Completing the square for a quartic-plus-sextic potential on the line

(a) A particle on the line has H = −d²/dx² + V with V = x⁶/4 + 4x⁴ (ħ²/2m = 1). E₀ is its lowest energy. Bound E₀ from below by factorizing H, and from above by a trial state.
(b) E₀ is its lowest energy among odd states. The rest is as in (a).

Bounds are rounded outwards (lower ones down, upper ones up). Gaps, and the percentages by which bounds miss, come from the rounded numbers as printed.

(a) The ground state has no node, so work among even states. By symmetry all formulas are written for x > 0.

For real W(x), integrating ‖ψ′ + Wψ‖² by parts gives H = A†A + U, with A = d/dx + W and U = V + W′ − W² (W(0) = 0 leaves no boundary term). As A†A ≥ 0, E₀ ≥ inf U, and a number lies under U if the difference can be written with no negative term.

With W = ax, U = x⁶/4 + 4x⁴ − a²x² + a, and inf U is largest near a = 1.60. For W = 3x/2,
  W′ = 3/2 and W² = 9x²/4
  U = x⁶/4 + 4x⁴ − 9x²/4 + 3/2
  U − 7/6 = x⁶/4 + 4x⁴ − 9x²/4 + 1/3 = (243/64)(x² − 8/27)² + x⁶/4 + 13x⁴/64 ≥ 0
so E₀ ≥ 7/6 > 1.166.

With W = bx² + ax, U = x⁶/4 + (4 − b²)x⁴ − 2abx³ − a²x² + 2bx + a, and inf U is largest near a = 1.52 and b = 0.735. For W = 3x²/4 + 3x/2,
  W′ = 3x/2 + 3/2 and W² = 9x⁴/16 + 9x³/4 + 9x²/4
  U = x⁶/4 + 55x⁴/16 − 9x³/4 − 9x²/4 + 3x/2 + 3/2
  U − 3/2 = x⁶/4 + 55x⁴/16 − 9x³/4 − 9x²/4 + 3x/2 = x²(x − 2/3)²(x²/4 + x/3 + 181/48) + (71/27)x(x − 53/71)² + 133x/3834 ≥ 0
so E₀ ≥ 3/2 = 1.5.

With W = kx³ + bx² + ax, U = (1/4 − k²)x⁶ − 2bkx⁵ + (−2ak − b² + 4)x⁴ − 2abx³ + (3k − a²)x² + 2bx + a, and inf U is largest near a = 1.63, b = 0.350 and k = 0.487. For W = 19x³/40 + 7x²/20 + 13x/8,
  W′ = 57x²/40 + 7x/10 + 13/8 and W² = 361x⁶/1600 + 133x⁵/400 + 1333x⁴/800 + 91x³/80 + 169x²/64
  U = 39x⁶/1600 − 133x⁵/400 + 1867x⁴/800 − 91x³/80 − 389x²/320 + 7x/10 + 13/8
  U − 13/8 = x(x − 2/3)²[(39/1600)x(x − 80/13)² + 6239x/6240 + 1123/720] + 3x²/320 + 11x/1620 ≥ 0
so E₀ ≥ 13/8 = 1.625.

Upper bound. The mean energy of any trial state is at least E₀. The state ψ = e^(−ax²/2) has ⟨xⁿ⁺²⟩/⟨xⁿ⟩ = (n + 1)/(2a), and kinetic energy a/2. So ⟨H⟩ = a/2 + 15/(32a³) + 3/a², which has a minimum near a = 2.36, and a = 5/2 gives E₀ ≤ 5/4 + 3/100 + 12/25 = 44/25 = 1.76.

A more flexible state does better. Take ψ = (1 + 9x²/8)φ with φ = e^(−15x²/8), so that ψ′/φ = −135x³/32 − 3x/2. Averaging over the normalized φ², ⟨xⁿ⁺²⟩/⟨xⁿ⟩ = 2(n + 1)/15, so ⟨x²⟩ = 2/15, ⟨x⁴⟩ = 4/75, ⟨x⁶⟩ = 8/225, ⟨x⁸⟩ = 112/3375 and ⟨x¹⁰⟩ = 224/5625. Then
  norm = ⟨81x⁴/64 + 9x²/4 + 1⟩ = 27/400 + 3/10 + 1 = 547/400
  kinetic = ⟨18225x⁶/1024 + 405x⁴/32 + 9x²/4⟩ = 81/128 + 27/40 + 3/10 = 1029/640
  potential = ⟨81x¹⁰/256 + 45x⁸/8 + 37x⁶/4 + 4x⁴⟩ = 63/5000 + 14/75 + 74/225 + 16/75 = 33367/45000
and E₀ ≤ (1029/640 + 33367/45000)/(547/400) < 1.718.

So 1.625 ≤ E₀ ≤ 1.718, a gap of 5.4% of the zero-point energy. Numerically (uncertified) E₀ ≈ 1.7149. On the same scale the lower bounds 1.166, 1.500 and 1.625 miss it by 32%, 13% and 5.2%, and the upper bounds 1.760 and 1.718 by 2.6% and 0.18%. In the numerical state, and for the last W, ⟨A†A⟩ makes up 3% of E₀ − 13/8 and ⟨U − 13/8⟩ the other 97%.

(b) Writing ψ = xf(|x|) makes f a radial function in 3 dimensions, with ∇²f = f″ + 2f′/x and weight x². Below, x stands for |x|.

For real W(x), integrating ‖f′ + Wf‖² by parts gives H = A†A + U, with A = d/dx + W and U = V + div W − W², where div W = W′ + 2W/x (it is enough to treat f that vanish near x = 0).

With W = ax, U = x⁶/4 + 4x⁴ − a²x² + 3a, and inf U is largest near a = 2.33. For W = 5x/2,
  div W = 15/2 and W² = 25x²/4
  U = x⁶/4 + 4x⁴ − 25x²/4 + 15/2
  U − 41/8 = x⁶/4 + 4x⁴ − 25x²/4 + 19/8 = (x² − 3/4)²(x²/4 + 269/64) + (11/64)(x² − 1/4)² ≥ 0
so E₀ ≥ 41/8 = 5.125.

With W = bx² + a, U = x⁶/4 + (4 − b²)x⁴ − 2abx² + 4bx − a² + 2a/x, and inf U is largest near a = 0.729 and b = 2.15. For W = 17x²/8 + 3/4,
  div W = 17x/2 + 3/(2x) and W² = 289x⁴/64 + 51x²/16 + 9/16
  U = x⁶/4 − 33x⁴/64 − 51x²/16 + 17x/2 − 9/16 + 3/(2x)
  x(U − 29/5) = x⁷/4 − 33x⁵/64 − 51x³/16 + 17x²/2 − 509x/80 + 3/2 = (x − 4/3)²[(x − 1/2)²(x³/4 + 11x²/12 + 99379x/61440 + 4609/20480) + 2(x − 5/8)² + 1817x/245760 + 511/81920] + 3341x⁵/61440 + 943x⁴/69120 ≥ 0
so E₀ ≥ 29/5 = 5.8.

With W = kx² + bx + a, U = x⁶/4 + (4 − k²)x⁴ − 2bkx³ − (2ak + b²)x² + (4k − 2ab)x + 3b − a² + 2a/x, and inf U is largest near a = 0.234, b = 1.06 and k = 1.51. For W = 61x²/40 + 21x/20 + 19/80,
  div W = 61x/10 + 63/20 + 19/(40x) and W² = 3721x⁴/1600 + 1281x³/400 + 2923x²/1600 + 399x/800 + 361/6400
  U = x⁶/4 + 2679x⁴/1600 − 1281x³/400 − 2923x²/1600 + 4481x/800 + 19799/6400 + 19/(40x)
  x(U − 7743/1280) = x⁷/4 + 2679x⁵/1600 − 1281x⁴/400 − 2923x³/1600 + 4481x²/800 − 4729x/1600 + 19/40 = (x − 1)²[(x − 2/5)²[(1/4)x(x − 11/128)² + 151175x/65536 + 95/32] + 951x⁴/1280 + 33x³/1280] + x⁵/64 ≥ 0
so E₀ ≥ 7743/1280 > 6.049.

Upper bound. The state f = e^(−ax²/2) has ⟨xⁿ⁺²⟩/⟨xⁿ⟩ = (n + 3)/(2a), and kinetic energy 3a/2. So ⟨H⟩ = 3a/2 + 105/(32a³) + 15/a², which has a minimum near a = 2.82, and a = 3 gives E₀ ≤ 9/2 + 35/288 + 5/3 = 1811/288 < 6.289.

A more flexible state does better. Take f = (1 + 11x²/8)φ with φ = e^(−33x²/16), so that f′/φ = −363x³/64 − 11x/8. Averaging over the normalized φ², ⟨xⁿ⁺²⟩/⟨xⁿ⟩ = 4(n + 3)/33, so ⟨x²⟩ = 4/11, ⟨x⁴⟩ = 80/363, ⟨x⁶⟩ = 2240/11979, ⟨x⁸⟩ = 8960/43923 and ⟨x¹⁰⟩ = 35840/131769. Then
  norm = ⟨121x⁴/64 + 11x²/4 + 1⟩ = 5/12 + 1 + 1 = 29/12
  kinetic = ⟨131769x⁶/4096 + 3993x⁴/256 + 121x²/64⟩ = 385/64 + 55/16 + 11/16 = 649/64
  potential = ⟨121x¹⁰/256 + 33x⁸/4 + 45x⁶/4 + 4x⁴⟩ = 140/1089 + 2240/1331 + 2800/1331 + 320/363 = 57460/11979
and E₀ ≤ (649/64 + 57460/11979)/(29/12) < 6.181.

So 6.049 ≤ E₀ ≤ 6.181, a gap of 2.1% of the height above the bottom of the well. Numerically (uncertified) E₀ ≈ 6.1711. On the same scale the lower bounds 5.125, 5.800 and 6.049 miss it by 17%, 6.0% and 2.0%, and the upper bounds 6.289 and 6.181 by 1.9% and 0.16%. In the numerical state, and for the last W, ⟨A†A⟩ makes up 2% of E₀ − 7743/1280 and ⟨U − 7743/1280⟩ the other 98%.